Single positivity conditions for spinless fermions on a graph of six sites and nine bonds

The c are fermion operators, and n = c†c. There are N particles. Enclose the lowest eigenvalue E₀ of
  H = 4n₁n₂ + 4n₁n₃ + 4n₁n₄ + 4n₂n₃ + 4n₂n₄ + 4n₃n₄ + 4n₄n₅ + 4n₄n₆ + 4n₅n₆ + (c†₁c₂ + c†₁c₃ + c†₁c₄ + c†₂c₃ + c†₂c₄ + c†₃c₄ + c†₄c₅ + c†₄c₆ + c†₅c₆ + h.c.); N = 2

Bounds are rounded outwards (lower ones down, upper ones up).

H is unchanged by complex conjugation and the site permutations (1 2 3), (1 2) and (5 6). Average the ground state over the group that these generate, and write ≃ between operators that then have equal means. Then H ≃ 6c†₁c₂ + 6c†₁c₄ + 4c†₄c₅ + 2c†₅c₆ + 12n₁n₂ + 12n₁n₄ + 8n₄n₅ + 4n₅n₆. The aim is to write this as a constant plus positive multiples of operators P with ⟨P⟩ ≥ 0. Below, |A|² is A†A. The standard conditions D, Q and G are A†A for A made of cc, c†c† and c†c, while T1 and T2 are A†A + AA† for ccc and c†cc.

With inequalities on single sites and bonds, the operators are
  P₁ = 2 − Σn ≃ 2 − 3n₁ − n₄ − 2n₅ (mean 0)
  P₂ = n₁n₂ (D)
  P₃ = |n₁(1 − n₂) + c†₁c₂|² = n₁ + n₂ − 2n₁n₂ + (c†₁c₂ + h.c.) ≃ 2n₁ + 2c†₁c₂ − 2n₁n₂
  P₄ = n₁n₄ (D)
  P₅ = (1 − n₁)(1 − n₄) = 1 − n₁ − n₄ + n₁n₄ (Q)
  P₆ = |n₁(1 − n₄) + c†₁c₄|² = n₁ + n₄ − 2n₁n₄ + (c†₁c₄ + h.c.) ≃ n₁ + n₄ + 2c†₁c₄ − 2n₁n₄
  P₇ = |2n₁(1 − n₄) + c†₁c₄|² = 4n₁ + n₄ − 5n₁n₄ + (2c†₁c₄ + h.c.) ≃ 4n₁ + n₄ + 4c†₁c₄ − 5n₁n₄
  P₈ = n₄n₅ (D)
  P₉ = |n₄(1 − n₅) + 2c†₄c₅|² = n₄ + 4n₅ − 5n₄n₅ + (2c†₄c₅ + h.c.) ≃ n₄ + 4n₅ + 4c†₄c₅ − 5n₄n₅
  P₁₀ = n₅n₆ (D)
  P₁₁ = |n₅(1 − n₆) + c†₅c₆|² = n₅ + n₆ − 2n₅n₆ + (c†₅c₆ + h.c.) ≃ 2n₅ + 2c†₅c₆ − 2n₅n₆
Then 3H ≃ 9P₁ + 54P₂ + 9P₃ + 53P₄ + 2P₅ + 7P₆ + P₇ + 39P₈ + 3P₉ + 18P₁₀ + 3P₁₁ − 20, so E₀ ≥ −20/3 ≥ −6.6667.

Allowing triangles and tetrahedra too, the new operators are
  P₁₂ = Σn − 2 ≃ −2 + 3n₁ + n₄ + 2n₅ (mean 0)
  P₁₃ = n₄
  P₁₄ = |c₁ + c₂ + c₃ + c₄|² = n₁ + n₂ + n₃ + n₄ + (c†₁c₂ + c†₁c₃ + c†₁c₄ + c†₂c₃ + c†₂c₄ + c†₃c₄ + h.c.) ≃ 3n₁ + n₄ + 6c†₁c₂ + 6c†₁c₄
  P₁₅ = (n₁ + n₂ + n₃ + n₄ − 1)(n₁ + n₂ + n₃ + n₄ − 2) = 2 − 2n₁ − 2n₂ − 2n₃ − 2n₄ + 2n₁n₂ + 2n₁n₃ + 2n₁n₄ + 2n₂n₃ + 2n₂n₄ + 2n₃n₄ ≃ 2 − 6n₁ − 2n₄ + 6n₁n₂ + 6n₁n₄ (consecutive integers)
  P₁₆ = |c₄ + c₅ + c₆|² = n₄ + n₅ + n₆ + (c†₄c₅ + c†₄c₆ + c†₅c₆ + h.c.) ≃ n₄ + 2n₅ + 4c†₄c₅ + 2c†₅c₆
  P₁₇ = n₄n₅n₆ + (1 − n₄)(1 − n₅)(1 − n₆) = 1 − n₄ − n₅ − n₆ + n₄n₅ + n₄n₆ + n₅n₆ ≃ 1 − n₄ − 2n₅ + 2n₄n₅ + n₅n₆ (T1)
Then H ≃ 3P₁₂ + 3P₁₃ + P₁₄ + 2P₁₅ + P₁₆ + 4P₁₇ − 2, so E₀ ≥ −2.

For an upper bound, take the state (unnormalized; a ket lists its sites' occupations, and its own creation operators stand in the order of those sites):
  |100010⟩ − |100001⟩ − |010010⟩ + |010001⟩ on sites 1, 2, 3, 4, 5 and 6, with ⟨c†₁c₂⟩ = ⟨c†₅c₆⟩ = −1/2, ⟨c†₁c₃⟩ = ⟨c†₁c₄⟩ = ⟨c†₂c₃⟩ = ⟨c†₂c₄⟩ = ⟨c†₃c₄⟩ = ⟨c†₄c₅⟩ = ⟨c†₄c₆⟩ = ⟨n₁n₂⟩ = ⟨n₁n₃⟩ = ⟨n₁n₄⟩ = ⟨n₂n₃⟩ = ⟨n₂n₄⟩ = ⟨n₃n₄⟩ = ⟨n₄n₅⟩ = ⟨n₄n₆⟩ = ⟨n₅n₆⟩ = 0
This gives 4·(−1/2) = −2 from the hopping and 0 from the interaction. So ⟨H⟩ = −2. The bounds meet, so E₀ = −2.